Gap of a frustration-free condensate with 3 modes

N bosons with annihilators a, b, c have the Hamiltonian H/N, where H = B₁†B₁ + B₂†B₂ + B₃†B₃ + 3B₄†B₄ + 3B₅†B₅ and
B₁ = a² − ab
B₂ = a² − c²
B₃ = ab − ac
B₄ = ab − c²
B₅ = b² − bc
Bound the least nonzero level Δ as N → ∞.

All bounds are rounded outwards (lower ones down, upper ones up). The percentage width comes from the printed bounds.

H is a sum of positive terms hᵢⱼ, one for each pair of particles. On monomials in the creation operators it acts by differentiation, and is an integer matrix. Two particles: H = [[4,−1,0,−2], [−2,5,−1,−6], [0,−1,1,0], [−2,−3,0,8]] on a²,ab,ac,c²; H = [[6,−3], [−6,3]] on b²,bc. So a pair term has norm at most 11.133.

Upper bounds. A condensate φ on which every B vanishes has zero energy. Move one boson to an eigenvector of the weighted sum of ∇B∇Bᵀ/|φ|². That state is an eigenstate of H/N up to an error of order 1/√N, so each nonzero eigenvalue x is at least Δ. For example, by amplitudes a:b:c,
1:1:1 has [[8,2,−10], [2,8,−10], [−10,−10,20]]/3, x(x − 2)(x − 10) = 0, so Δ ≤ 2.

Lower bounds. H² sums products of pair terms that coincide (≥ 0), share one particle (T) or are disjoint (R ≥ 0). If T + tR ≥ κH for n particles and some fixed t, averaging over the n-subsets of N particles gives T + tR(n − 3)/(N − 3) ≥ κH(N − 2)/(n − 2). For large N the left side is at most H², so Δ ≥ κ/(n − 2). For n = 3, κ is the least generalized eigenvalue away from the zero mode. On the class of connected states on which H acts:
a³,a²b,a²c,ab²,abc,ac²,b³,b²c,bc²,c³: H = [[12,−2,0,0,0,−2,0,0,0,0], [−6,14,−2,−2,0,−6,0,0,−2,0], [0,−2,6,0,−1,0,0,0,0,−6], [0,−2,0,16,−4,0,0,0,−6,0], [0,0,−2,−8,9,−2,0,0,0,−18], [−6,−6,0,0,−1,10,0,0,0,0], [0,0,0,0,0,0,18,−6,0,0], [0,0,0,0,0,0,−18,12,−6,0], [0,−2,0,−6,0,0,0,−6,14,0], [0,0,−2,0,−3,0,0,0,0,24]], T = [[102,−34,2,4,2,−14,0,0,4,0], [−102,142,−28,−42,15,−58,0,12,−26,12], [6,−28,28,12,6,6,0,0,4,−108], [12,−42,12,182,−67,20,0,36,−102,72], [12,30,12,−134,96,−26,0,0,42,−360], [−42,−58,6,20,−13,60,0,0,12,0], [0,0,0,0,0,0,270,−126,36,0], [0,12,0,36,0,0,−378,180,−102,0], [12,−26,4,−102,21,12,108,−102,132,0], [0,4,−36,24,−60,0,0,0,0,384]], κ = −6.790
That proves nothing.

Lower bounds on Δ as n grows. Knabe's version uses only the n-particle gap ε and the pair term's norm, and the other columns are κ/(n − 2):
n | largest matrix | gap ε of H ≥ | Knabe (ε − 11.133)/(n − 2) | t = 0 | t = 1 | t = 100 | seconds
3 | 10 | 2.275 | none | fails (≈ −6.8) | fails (≈ −6.8) | fails (≈ −6.8) | 0.01
4 | 15 | 4.43 | none | fails (≈ −3.2) | fails (≈ −2.0) | 0.533 | 0.02
5 | 21 | 6.503 | none | fails (≈ −1.6) | fails (≈ −0.47) | 1.913 | 0.02
7 | 36 | 10.57 | none | fails (≈ −0.30) | 0.663 | 1.965 | 0.03
10 | 66 | 16.62 | 0.685 | 0.422 | 1.21 | 1.981 | 0.04
15 | 136 | 26.65 | 1.19 | 0.895 | 1.53 | 1.989 | 0.1
25 | 351 | 46.68 | 1.54 | 1.23 | 1.74 | 1.9943 | 0.6

So 1.9943 ≤ Δ ≤ 2, a width of 0.29% of the upper bound. A worst state (uncertified) at n = 25, t = 100 has mean composition 34:34:32%, against 33:33:33% (100% in all before rounding) for the best condensate above.